Lower bounds from spin-reflection positivity for an 11-site piece of the triangular lattice in the attractive Hubbard model

The sites, with one orbital each, lie on a triangular grid:

   1   2
 3       4   5
   6   7       8
     9  10      11

The 13 nearest-neighbour bonds are 1–2, 4–5, 6–7, 9–10, 1–3, 2–4, 3–6, 4–7, 5–8, 6–9, 7–9, 7–10 and 8–11. The Hamiltonian is H = −t Σ hᵢⱼ + U Σ nᵢ↑nᵢ↓, where hᵢⱼ = Σσ (c†ᵢσ cⱼσ + h.c.) hops along a bond. Here t = 1 and U = −8, so energies are in units of t.

E(N) is the lowest energy of this finite lattice model with N electrons. We certify E(10) and its even neighbours.

Bounds are rounded outwards (lower ones down, upper ones up), unless marked ≈. Differences and percentages come from the printed numbers.

Every multiplet of 10 electrons has a state with five of each spin. Its amplitudes form a 462×462 matrix W, indexed by the up and down occupations a and b. H acts as L(W) = TW + WT + D∘W, where T is the one-body operator for five spinless fermions, ∘ multiplies entries and D(a, b) = −8a·b. So D is minus a Gram matrix.

Replacing a Hermitian W by |W| can't raise that term and changes no other, so some lowest state has W₀ ⪰ 0 (Lieb). If W ≻ 0 and L(W) ⪰ eW, then E(10) tr(W₀W) = tr(W₀L(W)) ≥ e tr(W₀W). This matrix form of Barta's bound needs only 462×462 factorizations for 213,444 amplitudes. The one-electron levels are −2.8286, −1.7657, −1.4697, −1.0230, −0.2863, 0.2220, 0.6895, 1.2320, 1.3102, 1.6843 and 2.2354. W = 1 has L(W) = 2T − 40, so the lowest five give e ≈ 2×(−7.3733) − 40 = −54.7466. The best determinant found gives −43.05613 and a converged Lanczos vector −44.10899. Errors below are measured from the latter, as shares of the correlation energy between the two, 1.05286.

The matrix exp(−βT) is a number-projected BCS state, and multiplying its entries by exp(−gD), a Gutzwiller factor, keeps it positive. With tr W² = 1 and δ = 10⁻⁷ added to the diagonal, the largest e and the Rayleigh quotient bracket E(10) (a dash is below −100):

β | g = 0 | g = 0.05 | g = 0.1 | g = 0.2 | g = 0.3
0.1 | [−49.7, −42.2] | [−51.2, −41.6] | [−52.3, −41.1] | [−53.6, −40.5] | [−55, −40.2]
0.2 | [−46.1, −43.30] | [−48.3, −42.7] | [−50.1, −42.0] | [−52.5, −41.0] | [−53.7, −40.4]
0.3 | [−56, −43.36] | [−46.0, −43.36] | [−48.2, −42.7] | [−51.4, −41.5] | [−53.2, −40.7]
0.5 | [–, −41.9] | [−52.3, −43.50] | [−45.5, −43.56] | [−49.6, −42.2] | [−52.2, −41.1]
1 | [–, −37.5] | [−77, −41.6] | [−50.7, −43.56] | [−47.4, −43.21] | [−50.6, −41.7]
2 | [–, −34.5] | [−98, −39.5] | [−62, −42.4] | [−51.3, −43.42] | [−50.5, −42.1]

The best lower bound here, at β = 0.5 and g = 0.1, errs by 132%, and the best upper bound, at the same point, by 52%. Lanczos vectors grown from W = 1 needn't be positive, so δ is tuned for their lower bounds.

steps | least eigenvalue of W | δ | E(10) ≥ | error | E(10) ≤ | error
4 | −0.002 | 0.03 | −46.00 | 180% | −43.499 | 58%
8 | −0.01 | 0.1 | −47.85 | 355% | −43.945 | 16%
12 | −0.007 | 0.1 | −49.52 | 514% | −44.060 | 4.7%
16 | −0.005 | 0.03 | −49.67 | 528% | −44.094 | 1.4%
24 | −9×10⁻⁴ | 0.003 | −47.21 | 295% | −44.1078 | 0.11%
32 | −4×10⁻⁴ | 0.001 | −46.34 | 212% | −44.10871 | 0.027%
48 | 2×10⁻⁵ | 10⁻⁴ | −44.72 | 58% | −44.10898 | 0.00095%

After 159 Lanczos steps, W's eigenvalues begin 0.454, 0.311, 0.247, 0.220 and 0.200. With δ = 10⁻⁹ it proves −44.10900 ≤ E(10) ≤ −44.10899, in 3.1 s. Other sectors go the same way.

N | size of W | free electrons | E(N) ≥ | E(N) ≤ | E(N) − E(N − 2)
4 | 55 | −9.1886 | −18.6532 | −18.6531 | –
6 | 165 | −12.1280 | −27.4061 | −27.4060 | [−8.7530, −8.7528]
8 | 330 | −14.1740 | −35.9475 | −35.9474 | [−8.5415, −8.5413]
10 | 462 | −14.7466 | −44.1090 | −44.1089 | [−8.1616, −8.1614]
12 | 462 | −14.3026 | −51.9976 | −51.9975 | [−7.8887, −7.8885]
14 | 330 | −12.9236 | −59.6014 | −59.6013 | [−7.6039, −7.6037]

So at N = 10 the next pair costs 0.2727 to 0.2731 more than the last, against 1.0166 for free electrons.